Young-diagram inequalities for an SU(3) branched chain with four sites and one pendant site per cell

For each n ∈ ℤ, the sites aₙ, bₙ, cₙ and dₙ have three states (colours), P swaps two sites, and

H = Σₙ [P(aₙ, bₙ) + 2 [P(aₙ, cₙ) + P(cₙ, aₙ₊₁)] + P(bₙ, dₙ)].

Bound the ground-state energy per cell, e, in exact rationals.

Bounds and percentage ranges are rounded outwards (lower ends down, upper ends up), but values after ≈ are rounded to the nearest. The gap and percentages come from the printed bounds.

Averaged over n, let x = ⟨P(aₙ, bₙ)⟩, y = ⟨P(aₙ, cₙ) + P(cₙ, aₙ₊₁)⟩/2 and z = ⟨P(bₙ, dₙ)⟩, so that e = x + 4y + z. A block here is two groups of sites, with one coupling inside each and one between them. The sum P(A) of all swaps in a group equals Σ(column − row) over the boxes of its Young diagram, which has at most three rows and is written by row lengths. The swaps across are P(A; B) = P(A ∪ B) − P(A) − P(B), and α⊗β → γ gives the diagrams of A, B and A ∪ B. A block's lowest level, averaged over its images under the lattice's symmetries, is a linear inequality on the means, and a linear program combines these.

Single bonds give x ≥ −1, y ≥ −1 and z ≥ −1, so e ≥ −1 − 4 − 1 = −6. Such blocks of three gain nothing in x, y and z alone.

Blocks of four sites:
- P(c₁, b₂, c₂; a₂) is least for [21]⊗[1] → [211], at −2 − 0 = −2, so x + 2y ≥ −2 (the last optimum had −3).
Then e = (x + 2y) + 2y + z ≥ −2 − 2 − 1 = −5. An optimal point is x = 0, y = −1, z = −1. Such blocks of five or six gain nothing in x, y and z alone.

Bring in the uncoupled p = ⟨P(aₙ, aₙ₊₁)⟩, which must cancel in the end:
- P(a₁, c₁, b₂, c₂; a₂) is least for [22]⊗[1] → [221], at −2 − 0 = −2, tied with [31]⊗[1] → [311], so x + 2y + p ≥ −2.
- 2P(a₁, a₂; c₁) − P(a₁, a₂) is least for [11]⊗[1] → [111], at 2(−3 + 1) − (−1) = −3, tied with [2]⊗[1] → [21], so 4y − p ≥ −3.
Then e = (1/2)(x + 2y) + (1/2)(x + 2y + p) + (1/2)(4y − p) + z ≥ −1 − 1 − 3/2 − 1 = −9/2 = −4.5. An optimal point is x = −1/2, y = −3/4, z = −1, p = 0.

All two-group blocks of up to six among seven consecutive sites (ordered a₁, b₁, c₁, d₁, a₂, …), with 18 unknowns, give e ≥ −31/7 ≈ −4.4286 from 7 inequalities, a separate certificate that is not printed. The uncoupled p was picked with hindsight, by trying subsets of the means in this program's certificate.

From above, take products of antisymmetrized blocks. A swap is −1 inside one, and between blocks its mean is the chance of equal colours. Periods of 1, 2 and 3 cells were searched.
- Single sites, repeated every cell: give colour 1 to a₁, d₁ and colour 2 to b₁, c₁. Then x = 0, y = 0 and z = 0, so e ≤ 0.
- Pairs, repeated every two cells: antisymmetrize a₁c₁ in colours {1, 2}, b₁d₁ in colours {1, 3}, a₂c₂ in colours {1, 3} and b₂d₂ in colours {1, 2}. Then x = 1/4, y = (−2×1 + 2×1/4)/4 = −3/8 and z = −1, so e ≤ −9/4 = −2.25.
- Up to three sites, repeated every three cells: antisymmetrize a₁c₁a₂ in a singlet, b₁d₁ in colours {1, 2}, b₂d₂ in colours {1, 2}, c₂a₃c₃ in a singlet and b₃d₃ in colours {1, 2}. Then x = 1/3, y = (−4×1 + 2×1/3)/6 = −5/9 and z = −1, so e ≤ −26/9 ≈ −2.8889.

Numerically, weighted clusters of 9 sites certify e ≥ −4.046 (0.6 s for the best cluster tried), and a matrix-product state of bond dimension 32 certifies e ≤ −3.771 (3 s). The gap between the rational bounds −31/7 (from all two-group blocks) and −26/9 is 1.54, about 27% of the best upper bound's depth below the infinite-temperature energy of 2. By the numerical bounds, the rational lower bound's own error is 24 to 43% of that gap.

The matrix-product state has x = −0.2249, y = −0.6483, z = −0.9528 and p = 0.1636 (uncertified). Its excess over −9/2, which includes its own error, is the sum of each inequality's slack times its multiplier:

inequality | slack | multiplier | product
x + 2y ≥ −2 | 0.4785 | 1/2 | 0.2393
x + 2y + p ≥ −2 | 0.6421 | 1/2 | 0.3211
4y − p ≥ −3 | 0.2432 | 1/2 | 0.1216
z ≥ −1 | 0.0472 | 1 | 0.0472

These products, from the rounded means, add up to 0.7292.

With coupling J on the x and z bonds, e = Jx + 4y + Jz. Leaving out the uncoupled pairs, the inequalities above give:

J | optimal x, y, z | e ≥
0 to 2 | 0, −1, −1 | −4 − J
2 to 8 | −1, −1/2, −1 | −2 − 2J